Certifying the spin gap of a C₇H₅ radical with one triangle and one hexagon in the Pariser–Parr–Pople model

The molecule is C₇H₅, with the SMILES [CH]1c2ccccc21. Its seven carbons, numbered in that order, have one π orbital each, and the eight bonds are 1–2–…–7, 1–7 and 2–7. The Hamiltonian is H = −t Σ hᵢⱼ + U Σ nᵢ↑nᵢ↓ + Σ Vᵢⱼ(nᵢ − 1)(nⱼ − 1), where hᵢⱼ = Σσ (c†ᵢσ cⱼσ + h.c.) hops along a bond. Here t = 2.4 eV and U = 11.13 eV. The geometry is idealized as flat, with bonds of 1.4 Å and regular rings. The last sum has each pair of atoms once. At r Å apart, Vᵢⱼ is the Mataga–Nishimoto form U/(1 + Ur/14.4) rounded to 0.01 eV, which at the shortest distances gives 5.35 eV at 1.40 Å, 3.87 eV at 2.425 Å and 3.52 eV at 2.80 Å.

For seven π electrons in this finite lattice model, E(S) is the lowest energy with total spin S. Which spin lies lowest, and by how much?

Bounds are rounded outwards (lower ones down, upper ones up, after a tiny safety margin that can shift even round values). Gaps and percentages come from the rounded numbers.

The Hückel levels are −5.794, −3.394, −2.400, 0.994, 2.400, 3.394 and 4.800 eV, so seven free electrons leave an open shell, with one in the orbital at 0.994 eV. Atom by atom, the frontier orbital is (0.62, −0.13, −0.44, 0.31, 0.31, −0.44, −0.13) at 0.994 eV. The odd ring on atoms 1, 2 and 7 puts the graph outside Lieb's theorem.

S | multiplets | free electrons | E(S) ≤ (numerical eigenvector)
1/2 | 784 | −22.18 | −13.528
3/2 | 392 | −17.38 | −10.162
5/2 | 48 | −10.59 | −6.082
7/2 | 1 | 0.00 | 0.001

The trial states suggest Δ = E(3/2) − E(1/2) ≈ 3.366 eV, but a positive lower bound on Δ needs a lower bound on E(3/2) above −13.528 eV. We minimize ⟨H⟩ over moments for which ⟨A†B⟩ is a positive semidefinite matrix, and verify the dual solution in interval arithmetic. The sector enters as ⟨A†Z⟩ = 0 for Z = Σnᵢ − 7 and the total Sᶻ − S and S⁺, which annihilate a multiplet's top state. Moments are averaged over the symmetry (2↔7, 3↔6, 4↔5). Rung 0 draws A and B from 1, cᵢσ, nᵢ, nᵢ↑nᵢ↓, cᵢ↑cᵢ↓ and the spins Sᵢ, and each later rung adds a family, all together with adjoints, spin-rotated images and i ↔ j.

rung | added | moments | seconds | E(1/2) ≥ | E(3/2) ≥ | Δ ≥ | Δ ≤
0 | – | 159 and 159 | 0.3 | −21.907 | −17.001 | −3.473 | 11.745
1 | nᵢ↓cᵢ↑ on the 7 atoms | 225 and 225 | 0.3 | −15.768 | −12.424 | 1.104 | 5.606
2 | c†c and cc on all 21 pairs (the D, Q and G conditions) | 1089 and 1089 | 16 | −13.853 | −10.308 | 3.220 | 3.691
3 | Sᶻᵢcⱼ↑ + S⁻ᵢcⱼ↓ on the 8 bonds | 1272 and 1272 | 18 | −13.820 | −10.306 | 3.222 | 3.658
4 | nᵢcⱼ↑ on the 8 bonds | 1611 and 1611 | 22 | −13.800 | −10.302 | 3.226 | 3.638
5 | c†ⱼ↓cᵢ↑cᵢ↓ on the 8 bonds | 2079 and 2079 | 32 | −13.745 | −10.294 | 3.234 | 3.583
6 | Sᶻᵢcₖ↑ + S⁻ᵢcₖ↓ on the 8 pairs i, k two bonds apart | 2717 and 2717 | 49 | −13.696 | −10.281 | 3.247 | 3.534

Rung 1 is the first to prove Δ > 0, and the last bracket is 8.5% as wide as the expected gap. For the other spins, rung 0 without the condition on S⁺ gives E(S) ≥ −10.162 eV for all S ≥ 5/2. So the ground state is a doublet, and these bounds put every other spin at least 3.247 eV higher. Here the sectors are small enough for verified Cholesky factorizations of H − E. With the numerical eigenvectors they give −13.5285 ≤ E(1/2) ≤ −13.5284 eV and −10.1628 ≤ E(3/2) ≤ −10.1627 eV, so 3.3656 ≤ Δ ≤ 3.3658 eV. The differences of each rung's two lower bounds, 3.344, 3.545, 3.514, 3.498, 3.451 and 3.415 eV from rung 1 on, are only estimates. At rung 5, a rotation-invariant mixture with only ⟨S²⟩ ≥ 15/4 has 941 moments and gives E(3/2) ≥ −11.609 eV, a loss of 1.315 eV. Keeping Sᶻ = 3/2 but dropping the condition on S⁺ gives −10.296 eV, a loss of 0.002 eV.

Some uncertified moments at rung 6, beside the symmetry-averaged trial states', are:

moment | S = 1/2, optimum | S = 1/2, trial | S = 3/2, optimum | S = 3/2, trial
⟨Sᶻ₁⟩ | 0.319 | 0.333 | 0.362 | 0.414
⟨Sᶻ₂⟩ | −0.018 | −0.022 | 0.117 | 0.096
⟨Sᶻ₃⟩ | 0.076 | 0.077 | 0.257 | 0.262
⟨Sᶻ₄⟩ | 0.033 | 0.028 | 0.195 | 0.185
⟨h₁₂⟩ | 0.784 | 0.772 | 0.596 | 0.501
⟨h₂₃⟩ | 1.196 | 1.214 | 0.806 | 0.804
⟨h₂₇⟩ | 0.942 | 0.961 | 0.951 | 1.110
⟨h₃₄⟩ | 1.108 | 1.110 | 0.746 | 0.731
⟨h₄₅⟩ | 1.259 | 1.284 | 0.905 | 0.934
electrons per orbital at −2.400 | 1.876 | 1.885 | 1.335 | 1.353
electrons per orbital at 0.994 | 0.944 | 0.950 | 0.965 | 0.969
electrons per orbital at 2.400 | 0.138 | 0.117 | 0.534 | 0.427
electrons per orbital at 3.394 | 0.148 | 0.144 | 0.554 | 0.666
electrons per orbital at 4.800 | 0.062 | 0.058 | 0.137 | 0.127

For the plain Hubbard model on the same graph, in units of t, the first rungs give these lower bounds on Δ.

model | E(1/2) ≤ | E(3/2) ≤ | difference | rung 1 | rung 2 | rung 3 | rung 4 | rung 5
Hubbard, U = 1t | −7.636 | −5.870 | 1.766 | 1.589 | 1.757 | 1.757 | 1.758 | 1.760
Hubbard, U = 2t | −6.259 | −4.693 | 1.566 | 1.072 | 1.511 | 1.513 | 1.516 | 1.525
Hubbard, U = 4t | −4.235 | −3.264 | 0.971 | 0.304 | 0.881 | 0.888 | 0.893 | 0.902